Two-sided bounds for a Dirac particle in the Yukawa potential

In the continuum in three dimensions (ħ = c = 1, unit mass), the radial Dirac equations are G′ + κG/r = (1 + E − V)F and F′ − κF/r = (1 − E + V)G, with V = −0.95e^(−0.005r)/r. The less singular solution is taken at r = 0. Bound the lowest level above −1 for κ = −1 (1s1/2), κ = −2 (2p3/2) and κ = 1 (2p1/2). Errors are relative to the binding energy 1 − E.

Bounds are rounded outwards (lower ones down, upper ones up). Errors come from the printed numbers.

Eliminating F shows that Q = ∫[(G′ + κG/r)²/(1 + E − V) + (1 − E + V)G²] dr vanishes on an eigenfunction. Its denominator is positive for E > −1, as V ≤ 0. Completing the square with any guess y(r) for −F/G gives Q ≥ ∫(1 + y²)(L − E)G² dr, where L = V + (1 − y² + y′ − 2κy/r)/(1 + y²). So E ≥ inf L. Since Q falls as E rises, any G with Q < 0 at a trial energy under 1 puts a level below it (Talman's minimax). Averages are taken in G². From a simple start, and with coefficients from convex optimization, each step adds the term that does best and can be rounded and proved in interval arithmetic, with near ties going to the shorter formula. A few of the others, picked by rank, are compared with it, using unrounded and uncertified optima. The tables give L at a few radii, the lower bound's error, and the time to round and prove it. Errors are measured from the middle of a validated node count's interval.

Take κ = −1 (1s1/2). As V ≥ −0.95/r, E ≥ √(1 − 0.95²) ≥ 0.3122 (0.70%).
1. With y = 0.724, L = V + (0.475824 + 1.448/r)/1.524176 ≥ 0.3121, tightest at r = ∞.
2. Adding r/(2 + r) removes 81% of the error. That gain would be 98% as large with e^(−0.5r) and 10% with 1/(0.02 + r). With y = 0.7244 − 0.0036r/(2 + r), y′ + 2y/r = 1.4488/r − 0.0072(3 + r)/(2 + r)² and L ≥ 0.31608, tightest at r ≈ 0.25.
3. Adding r e^(−0.5r) removes 91% of the error. That gain would be 99% as large with e^(−r) and 35% with 1/(0.2 + r). With y = 0.723948 − 0.0038r/(2 + r) + 0.00182r e^(−0.5r), y′ + 2y/r = 1.447896/r − 0.0076(3 + r)/(2 + r)² + 0.00091(6 − r)e^(−0.5r) and L ≥ 0.316911, tightest at r ≈ 0.66.
4. Adding r/(1 + r²) removes 48% of the error. That gain would be 88% as large with e^(−0.5r) and 14% with 1/(0.2 + r). With y = 0.723948 − 0.0038r/(2 + r) + 0.0023r e^(−0.5r) − 0.00041r/(1 + r²), y′ + 2y/r = 1.447896/r − 0.0076(3 + r)/(2 + r)² + 0.00115(6 − r)e^(−0.5r) − 0.00041(3 + r²)/(1 + r²)² and L ≥ 0.316949, tightest at r ≈ 0.26 and 1.2.
A node count gives 0.31698976 < E < 0.31698978.
step | L(0.04) | L(0.25) | L(0.69) | L(1.5) | L(3) | error | time
1 | 0.3175 | 0.3170 | 0.3170 | 0.3169 | 0.3169 | 0.72% | 20 ms
2 | 0.31930 | 0.31608 | 0.31665 | 0.31766 | 0.31867 | 0.13% | 0.1 s
3 | 0.316925 | 0.316926 | 0.316912 | 0.317045 | 0.317809 | 0.012% | 0.2 s
4 | 0.316981 | 0.316950 | 0.316965 | 0.316968 | 0.317576 | 0.0060% | 0.4 s
G = r e^(−1.6r) has ⟨V⟩ = −622592/410881 ≈ −1.51526 and ⟨1.6²/(1.448 − V)⟩ ≈ 0.96301, whose sum is below −0.552, so E ≤ 0.448 (19%). G = r^0.31 e^(−0.946r) has ⟨V⟩ ≈ −2.894292402 and ⟨(0.69/r + 0.946)²/(1.316999 − V)⟩ ≈ 2.211285387, whose sum is below −0.683001, so E ≤ 0.316999 (0.0014%). The Schrödinger equation gives about 0.5535, rest mass included, which these bounds exclude even without the node count.

Take κ = −2 (2p3/2). As V ≥ −0.95/r, E ≥ √(1 − (0.95/2)²) ≥ 0.8799 (4.1%).
1. With y = 0.2527, L = V + (0.93614271 + 1.0108/r)/1.06385729 ≥ 0.8799, tightest at r = ∞.
2. Adding r/(20 + r) removes 96% of the error. That gain would be 99% as large with e^(−0.05r). With y = 0.2535 − 0.006r/(20 + r), y′ + 4y/r = 1.014/r − 0.024(25 + r)/(20 + r)² and L ≥ 0.88448, tightest at r ≈ 3.4.
3. Adding r e^(−0.05r) removes 97% of the error. That gain would be 99% as large with e^(−0.1r). With y = 0.252662 − 0.0053r/(20 + r) + 0.00025r e^(−0.05r), y′ + 4y/r = 1.010648/r − 0.0212(25 + r)/(20 + r)² + 0.0000125(100 − r)e^(−0.05r) and L ≥ 0.8846737, tightest at r ≈ 4.0.
A node count gives 0.88467982 < E < 0.88467984.
step | L(1) | L(2.5) | L(4.4) | L(7) | L(10) | error | time
1 | 0.8848 | 0.8847 | 0.8847 | 0.8846 | 0.8846 | 4.1% | 20 ms
2 | 0.88580 | 0.88456 | 0.88453 | 0.88480 | 0.88514 | 0.17% | 0.1 s
3 | 0.8846764 | 0.8846750 | 0.8846739 | 0.8846836 | 0.8847199 | 0.0053% | 0.2 s
G = r² e^(−0.53r) has ⟨V⟩ ≈ −0.2470555 and ⟨0.53²/(1.88521 − V)⟩ ≈ 0.1322592, whose sum is below −0.11479, so E ≤ 0.88521 (0.46%). G = r^1.76 e^(−0.475r) has ⟨V⟩ ≈ −0.2516980030 and ⟨(0.24/r + 0.475)²/(1.88468 − V)⟩ ≈ 0.1363778305, whose sum is below −0.11532, so E ≤ 0.88468 (0.00015%).

Take κ = 1 (2p1/2).
1. With y = 0.14 − 0.76/(0.5 + r), y′ − 2y/r = −0.28/r + 3.04(1 + 3r)/(r(1 + 2r)²) and L ≥ 0.744, tightest at r ≈ 1.4.
2. Adding r/√(4 + r²) removes 85% of the error. That gain would be 95% as large with e^(−0.5r). With y = −0.32 − 0.53/(0.5 + r) + 0.498r/√(4 + r²), y′ − 2y/r = 0.64/r + 2.12(1 + 3r)/(r(1 + 2r)²) − 0.996(2 + r²)/(4 + r²)^(3/2) and L ≥ 0.804, tightest at r ≈ 0.66 and 2.8.
3. Adding r e^(−5r) removes 40% of the error. That gain would be 94% as large with 1/(0.2 + r). With y = −0.34 − 0.52/(0.5 + r) + 0.504r/√(4 + r²) − 0.33r e^(−5r), y′ − 2y/r = 0.68/r + 2.08(1 + 3r)/(r(1 + 2r)²) − 1.008(2 + r²)/(4 + r²)^(3/2) + 0.33(1 + 5r)e^(−5r) and L ≥ 0.8083, tightest at r ≈ 0.70 and 2.6.
A node count gives 0.81473 < E < 0.81474.
step | L(0.1) | L(0.82) | L(2.1) | L(4) | L(7) | error | time
1 | 1.246 | 0.787 | 0.759 | 0.817 | 0.868 | 38% | 80 ms
2 | 0.929 | 0.807 | 0.808 | 0.812 | 0.843 | 5.8% | 0.2 s
3 | 0.8099 | 0.8087 | 0.8096 | 0.8178 | 0.8507 | 3.5% | 0.4 s
G = r² e^(−0.79r) has ⟨V⟩ ≈ −0.37054 and ⟨(3/r − 0.79)²/(1.853 − V)⟩ ≈ 0.22289, whose sum is below −0.147, so E ≤ 0.853 (21%). G = r^0.56 e^(−0.387r) has ⟨V⟩ ≈ −0.651800 and ⟨(1.56/r − 0.387)²/(1.8182 − V)⟩ ≈ 0.469981, whose sum is below −0.1818, so E ≤ 0.8182 (1.9%).

Without the node counts, the best bounds above put E(−2) − E(−1) between 0.567674 and 0.567731, and E(1) − E(−2) between −0.0764 and −0.0664, which fixes the sign of this spin–orbit splitting.